Barta and Temple with polynomials for a linear-plus-quadratic potential in a disc

(a) A particle in the unit disc, with ψ = 0 on the boundary, has H = −∇² + V with V = −8r − 20r² (ħ²/2m = 1). E₀ is its lowest energy with angular momentum ℓ = 1. Enclose E₀.
(b) As in (a), with V = −12r − 20r².
(c) As in (a), with V = −20r − 20r².

Bounds are rounded outwards (lower ones down, upper ones up), the second level without V is rounded down, and energy variances are rounded up. Gaps and percentages come from the rounded numbers as printed.

(a) Writing ψ = re^(iθ)f(r) makes f a radial function in 4 dimensions, with ∇²f = f″ + 3f′/r and weight r³.

If f > 0 inside, Barta's inequality gives E₀ ≥ inf U, where U = Hf/f.

For f = (1 − r)(1 + r) = 1 − r², Hf = 8 − 8r − 20r² + 8r³ + 20r⁴, and
  (1 − r)(1 + r)U = 8 − 8r − 20r² + 8r³ + 20r⁴ = 20(r² + r/5 − 3/5)² + (16/5)(r − 1/2)² ≥ 0
so E₀ ≥ 0.

Without V the second level of this sector is j² > 49, with j the second zero of the Bessel function of order 1. As
  V + 28 = 28 − 8r − 20r² = (1 − r)(28 + 20r) ≥ 0
H's second level is E₁ ≥ 49 − 28 = 21 = ρ. If E₁ ≥ ρ, then (H − E₀)(H − ρ) ≥ 0, so a state of mean energy η < ρ and variance σ² gives Temple's bounds η − σ²/(ρ − η) ≤ E₀ ≤ η.

For f = 1 − 2r² + r³, (H − 3)f = 13 − 23r − 14r² + 13r³ + 32r⁴ − 20r⁵. Averaging over the normalized measure, ⟨rⁿ⟩ = 4/(n + 4). Then
  ‖f‖² = ⟨1 − 4r² + 2r³ + 4r⁴ − 4r⁵ + r⁶⟩ = 1 − 8/3 + 8/7 + 2 − 16/9 + 2/5 = 31/315
  (f, (H − 3)f) = ⟨13 − 23r − 40r² + 72r³ + 37r⁴ − 60r⁵ − 51r⁶ + 72r⁷ − 20r⁸⟩ = 13 − 92/5 − 80/3 + 288/7 + 37/2 − 80/3 − 102/5 + 288/11 − 20/3 = 19/770
  ‖(H − 3)f‖² = ⟨169 − 598r + 165r² + 982r³ + 430r⁴ − 2356r⁵ + 193r⁶ + 1392r⁷ + 504r⁸ − 1280r⁹ + 400r¹⁰⟩ = 169 − 2392/5 + 110 + 3928/7 + 215 − 9424/9 + 386/5 + 5568/11 + 168 − 5120/13 + 800/7 = 65456/45045
so η = 3 + (19/770)/(31/315) = 2217/682 and σ² = (65456/45045)/(31/315) − (171/682)² < 14.8. Thus E₀ ≥ 2217/682 − 14.8/(21 − 2217/682) > 2.41.

So 2.41 ≤ E₀ ≤ 3.26, a gap of 5.5% of the kinetic energy (15.4). Numerically (uncertified) E₀ ≈ 2.877. On the same scale the lower bounds 0.00 and 2.41 miss it by 19% and 3.0%, and the upper by 2.5%.

(b) For f = (1 − r)(1 + r) = 1 − r², Hf = 8 − 12r − 20r² + 12r³ + 20r⁴, and
  (1 − r)(1 + r)(U + 13/5) = 53/5 − 12r − 113r²/5 + 12r³ + 20r⁴ = r(r − 7/10)²(40 + 20r) + (118/5)(r − 79/118)² + 13/590 ≥ 0
so E₀ ≥ −13/5 = −2.6.

As
  V + 32 = 32 − 12r − 20r² = (1 − r)(32 + 20r) ≥ 0
H's second level is E₁ ≥ 49 − 32 = 17 = ρ.

For f = 1 + 3r − 7r² + 3r³, (H − 1)f = −9/r + 55 − 60r − 49r² + 21r³ + 104r⁴ − 60r⁵. Averaging over the normalized measure, ⟨rⁿ⟩ = 4/(n + 4). Then
  ‖f‖² = ⟨1 + 6r − 5r² − 36r³ + 67r⁴ − 42r⁵ + 9r⁶⟩ = 1 + 24/5 − 10/3 − 144/7 + 67/2 − 56/3 + 18/5 = 23/70
  (f, (H − 1)f) = ⟨−9/r + 28 + 168r − 641r² + 459r³ + 330r⁴ − 42r⁵ − 845r⁶ + 732r⁷ − 180r⁸⟩ = −12 + 28 + 672/5 − 1282/3 + 1836/7 + 165 − 56/3 − 338 + 2928/11 − 60 = −51/385
  ‖(H − 1)f‖² = ⟨81/r² − 990/r + 4105 − 5718r − 2168r² + 6318r³ + 12401r⁴ − 21138r⁵ − 2551r⁶ + 10248r⁷ + 8296r⁸ − 12480r⁹ + 3600r¹⁰⟩ = 162 − 1320 + 4105 − 22872/5 − 4336/3 + 25272/7 + 12401/2 − 28184/3 − 5102/5 + 40992/11 + 8296/3 − 3840 + 7200/7 = 7937/2310
so η = 1 + (−51/385)/(23/70) = 151/253 and σ² = (7937/2310)/(23/70) − (102/253)² < 10.3. Thus E₀ ≥ 151/253 − 10.3/(17 − 151/253) > −0.04.

So −0.04 ≤ E₀ ≤ 0.60, a gap of 4.1% of the kinetic energy (15.6). Numerically (uncertified) E₀ ≈ 0.467. On the same scale the lower bounds −2.60 and −0.04 miss it by 20% and 3.3%, and the upper by 0.85%.

(c) For f = (1 − r)(1 + r) = 1 − r², Hf = 8 − 20r − 20r² + 20r³ + 20r⁴, and
  (1 − r)(1 + r)(U + 33/4) = 65/4 − 20r − 113r²/4 + 20r³ + 20r⁴ = 20(r² + r/2 − 7/8)² + (7/4)(r − 5/7)² + 5/112 ≥ 0
so E₀ ≥ −33/4 = −8.25.

As
  V + 40 = 40 − 20r − 20r² = (1 − r)(40 + 20r) ≥ 0
H's second level is E₁ ≥ 49 − 40 = 9 = ρ.

For f = 1 + 2r − 5r² + 2r³, (H + 4)f = −6/r + 44 − 42r − 80r² + 68r³ + 60r⁴ − 40r⁵. Averaging over the normalized measure, ⟨rⁿ⟩ = 4/(n + 4). Then
  ‖f‖² = ⟨1 + 4r − 6r² − 16r³ + 33r⁴ − 20r⁵ + 4r⁶⟩ = 1 + 16/5 − 4 − 64/7 + 33/2 − 80/9 + 8/5 = 169/630
  (f, (H + 4)f) = ⟨−6/r + 32 + 76r − 396r² + 206r³ + 512r⁴ − 420r⁵ − 244r⁶ + 320r⁷ − 80r⁸⟩ = −8 + 32 + 304/5 − 264 + 824/7 + 256 − 560/3 − 488/5 + 1280/11 − 80/3 = −64/1155
  ‖(H + 4)f‖² = ⟨36/r² − 528/r + 2440 − 2736r − 6092r² + 11984r³ + 6448r⁴ − 19440r⁵ − 1616r⁶ + 14560r⁷ − 1840r⁸ − 4800r⁹ + 1600r¹⁰⟩ = 72 − 704 + 2440 − 10944/5 − 12184/3 + 6848 + 3224 − 8640 − 3232/5 + 58240/11 − 1840/3 − 19200/13 + 3200/7 = 73552/15015
so η = −4 + (−64/1155)/(169/630) = −7820/1859 and σ² = (73552/15015)/(169/630) − (384/1859)² < 18.3. Thus E₀ ≥ −7820/1859 − 18.3/(9 + 7820/1859) > −5.60.

So −5.60 ≤ E₀ ≤ −4.20, a gap of 8.8% of the kinetic energy (16.0). Numerically (uncertified) E₀ ≈ −4.422. On the same scale the lower bounds −8.25 and −5.60 miss it by 24% and 7.4%, and the upper by 1.4%.